Weighted cluster bounds for the Emery model on the Cu₂O₃ ladder

Spin-½ holes move on an infinite one-dimensional lattice with sites A, B, C, D and E in each cell. A and B are copper, and the rest oxygen. Each cell's bonds, with the far end's cell offset in brackets, are of two types:
  α (Cu–O): A–C, B–D, C–A(1), D–B(1)
  β (Cu–O): A–E, B–E
Coordination numbers are 3 for A and B, and 2 for C, D and E.

  H = Σ_bonds [−t T_ij + V n_i n_j] + Σ_sites [U d_i + ε n_i],

with T_ij = Σ_σ (c†_iσ c_jσ + h.c.), n_i = n_i↑ + n_i↓ and d_i = n_i↑ n_i↓. Here t = 1 and V = 1; U = 8, ε = 0 on A and B; U = 0, ε = 2 on C, D and E. There are n = 1/2 holes per site, or 5/2 per cell, and e is the ground-state energy per site. How well do clusters of 2 to 8 sites bound e from below?

Bounds are rounded outwards (lower ones down, upper ones up), and levels are rounded down unless marked “about”. Unless stated otherwise, gaps and percentages come from the printed numbers.

Single bonds. Sharing each site's terms equally among its bonds writes H − μ Σ n_i, with μ = 1.5, as a sum of two-site operators h.
  α, 4 per cell (1 = A, 2 = C): h = −T_12 + n_1 n_2 + (8/3) d_1 − 0.5 n_1 + 0.25 n_2. Its covalent and two ionic singlets form [[0.75, −√2, −√2], [−√2, 5/3, 0], [−√2, 0, 0.5]]. With N = 0 to 4 holes the lowest levels are 0, −0.125 − 0.125√73 ≥ −1.1931, −1.1612, 71/24 − (1/24)√1105 ≥ 1.5732 and 37/6.
  β, 2 per cell (1 = A, 2 = E): the same h as α.
A cell has ⟨Σ n_i⟩ = 2.5, so e ≥ [4 × (−1.1931) + 2 × (−1.1931) + 1.5 × 2.5]/5 ≥ −0.6818.

Upper bounds come from trial states. Uncorrelated sites, filled at random so as to minimize just the on-site terms, have energy 0.4. A Hartree–Fock state in a doubled cell (local spins up to 0.38, a net spin of 0.05 per site, densities that differ by up to 0.26 on equivalent sites) gives e ≤ −0.0862. Matrix-product states of bond dimension 16, 40 and 100 give e ≤ −0.1411, −0.1578 and −0.1647. A gap is the distance from a lower bound to −0.1647, relative to the energy 0.4 + 0.1647 = 0.5647 gained over the uncorrelated sites.

Anderson's clusters. Averaging a ground state over the lattice's symmetries keeps its energy and gives equivalent terms equal means. The equivalent sites are A ~ B and C ~ D. So if a cluster operator h has the same total coefficient, for each type of term, as one cell of H − μ Σ n_i, then 5e − 2.5μ = ⟨h⟩, which is at least the lowest level λ of h over all sectors of particle number and Sᶻ. Each bound has its own best μ, and a cluster's means refer to a mixture of the lowest states of h with the right density. The table gives the lower bound on e when each total is shared equally, and when the shares are optimized. Sites are named by position, so B1 is site B of cell 1.
row | sites | shape | bonds | largest sector | equal weights | optimized | gap | seconds
(a) | A0 C0 E0 | path | 1α 1β | 9 | −0.4614 | −0.4614 | 53% | <0.1
(b) | A0 B0 C0 E0 | path | 1α 2β | 36 | −0.5504 | −0.4542 | 51% | 0.2
(c) | C0 A1 C1 E1 | star | 2α 1β | 36 | −0.3574 | −0.3574 | 34% | <0.1
(d) | A0 B0 C0 D0 E0 | path | 2α 2β | 100 | −0.4260 | −0.4260 | 46% | <0.1
(e) | C0 A1 B1 C1 E1 | tree | 2α 2β | 100 | −0.4150 | −0.3148 | 27% | 0.1
(f) | C0 D0 A1 B1 C1 E1 | tree | 3α 2β | 400 | −0.3584 | −0.3071 | 25% | 0.5
(g) | A0 C0 A1 B1 C1 E1 | tree | 3α 2β | 400 | −0.3758 | −0.2620 | 17% | 0.7
(h) | C0 D0 A1 B1 C1 D1 E1 | tree | 4α 2β | 1225 | −0.2880 | −0.2880 | 22% | 0.5
(i) | A0 C0 A1 B1 C1 E1 A2 | tree | 4α 2β | 1225 | −0.3773 | −0.2409 | 13% | 2
(j) | A0 B0 C0 D0 E0 A1 B1 E1 | 8-ring | 4α 4β | 4900 | −0.3659 | −0.3659 | 36% | 2
(k) | A0 C0 D0 A1 B1 C1 D1 E1 | tree | 5α 2β | 4900 | −0.3214 | −0.2534 | 16% | 8
With equal weights (b), (d), (e), (f), (g), (i), (j) and (k) each lose to some smaller cluster. Optimized, (g) with 6 sites beats every equal-weight row. At equal size, optimized (k) beats (j) despite having fewer bonds.

Number the sites as listed, from 1. Row (b) has bonds α 13, β 14 24. Its optimized weights, at μ = 1.44, round to
  h = −4 T_13 − 1.32 T_14 − 0.68 T_24 + 15.12 d_1 + 0.88 d_2 + 4 n_1 n_3 + 3.43 n_1 n_4 − 1.43 n_2 n_4 + 1.12 n_3 + 0.56 n_4 − 3.19 n_1 + 0.31 n_2.
With 0, 1, 2, … holes the lowest levels are about 0.00, −5.79, −5.871, −5.864, −5.854, −5.41, −4.70, 9.87, 37.60. The proved minimum gives e ≥ [−5.8711 + 1.44 × 2.5]/5 ≥ −0.4543. A separate certificate, not shown, has less rounded coefficients, and its own minimum over all particle numbers gives −0.4542.

Row (f) has bonds α 13 24 35, β 36 46. Its optimized weights, at μ = 1.51, round to
  h = −3.51(T_13 + T_35)/2 − 0.49 T_24 − 1.14 T_36 − 0.86 T_46 + 14.25 d_3 + 1.75 d_4 + 4.54(n_1 n_3 + n_3 n_5)/2 − 0.54 n_2 n_4 + 2.53 n_3 n_6 − 0.53 n_4 n_6 + 0.22(n_1 + n_5)/2 + 0.76 n_2 + 0.49 n_6 − 3.5 n_3 + 0.48 n_4.
The levels are about 0.00, −4.96, −5.313, −5.310, −5.284, −4.77, −4.24, −2.98, −2.15, −1.17, −0.22, 11.65, 36.90. The proved minimum gives e ≥ [−5.3134 + 1.51 × 2.5]/5 ≥ −0.3077. A separate certificate with less rounded coefficients gives −0.3071.

Row (g) has bonds α 12 23 35, β 36 46. Its optimized weights, at μ = 1.89, round to
  h = −1.16 T_12 − 1.87 T_23 − 0.97 T_35 − 1.34 T_36 − 0.66 T_46 + 1.47 d_1 + 13.8 d_3 + 0.73 d_4 − 0.69 n_1 n_2 + 2.27 n_2 n_3 + 2.42 n_3 n_5 + 2.43 n_3 n_6 − 0.43 n_4 n_6 + 1.41 n_2 − 1.19 n_5 + 0.11 n_6 + 0.21 n_1 − 4.16 n_3 + 0.17 n_4.
The levels are about 0.00, −5.27, −5.90, −6.036, −6.032, −5.93, −6.020, −5.50, −4.99, −3.59, −2.25, 8.91, 33.10. The proved minimum gives e ≥ [−6.0356 + 1.89 × 2.5]/5 ≥ −0.2622. A separate certificate with less rounded coefficients gives −0.2620.

Row (i) has bonds α 12 23 35 57, β 36 46. In its certificate, at μ = 1.85, h is the sum over rows of the coefficient times the average of the operators.
operators | equal share | mean at equal shares (uncertified) | optimized coefficient, rounded
T_ij on α bonds, total −4:
  T_12, T_57 | 1/2 | 0.87 | −1.45
  T_23, T_35 | 1/2 | 0.69 | −2.55
T_ij on β bonds, total −2:
  T_36 | 1/2 | 0.69 | −1.28
  T_46 | 1/2 | 0.87 | −0.72
d_i on A and B, total 16:
  d_1, d_7 | 1/2 | 0.01 | 1.37
  d_3 | 1/4 | 0.03 | 13.94
  d_4 | 1/4 | 0.01 | 0.69
n_i n_j on α bonds, total 4:
  n_1 n_2, n_5 n_7 | 1/2 | 0.09 | −1.33
  n_2 n_3, n_3 n_5 | 1/2 | 0.13 | 5.33
n_i n_j on β bonds, total 2:
  n_3 n_6 | 1/2 | 0.13 | 2.67
  n_4 n_6 | 1/2 | 0.09 | −0.67
n_i on A and B, total −3.7:
  n_1, n_7 | 1/2 | 0.78 | 0.65
  n_3 | 1/4 | 0.67 | −4.68
  n_4 | 1/4 | 0.78 | 0.33
The terms that leave no choice add 0.3(n_2 + n_5)/2 + 0.15 n_6.
The levels are about 0.00, −5.55, −5.826, −5.816, −5.829, −5.788, −5.833, −5.54, −5.27, −4.78, −4.51, −4.21, −4.02, 8.01, 33.50. The proved minimum gives e ≥ [−5.8327 + 1.85 × 2.5]/5 ≥ −0.2416. A separate certificate with less rounded coefficients gives −0.2409. Equal weights let ⟨T_46⟩ exceed ⟨T_36⟩ by 0.18, and the optimum brings both to about 0.77.

Reweighting (i) gains 0.1364, or 64% of its gap at equal weights. By the unrounded bounds of separate runs, reweighting only T_ij gives 13% of that gain, only n_i gives 5%, only d_i gives 4% and only n_i n_j gives 3%. Reweighting all but T_ij gives 89%, all but n_i gives 49%, all but d_i gives 37% and all but n_i n_j gives 75%.

The gap 0.0762 of (i) splits among the terms of H by the difference of their uncertified means:
term | coefficient per site | mean in the bound | in the best trial state | part of the gap
T_ij on α bonds | −0.8 | 0.7676 | 0.6945 | 0.058
T_ij on β bonds | −0.4 | 0.7676 | 0.7226 | 0.018
d_i on A and B | 3.2 | 0.0266 | 0.0266 | 0.000
n_i n_j on α bonds | 0.8 | 0.1541 | 0.1638 | 0.008
n_i n_j on β bonds | 0.4 | 0.1541 | 0.1688 | 0.006
n_i on C and D | 0.8 | 0.3419 | 0.3246 | −0.014
n_i on E | 0.4 | 0.3419 | 0.3415 | −0.0002

Result: −0.2409 ≤ e ≤ −0.1647, a gap of 13%. The lower bound comes from the separate certificate for row (i). The best mean-field energy found, −0.0862, is too high by 0.0785 to 0.1547.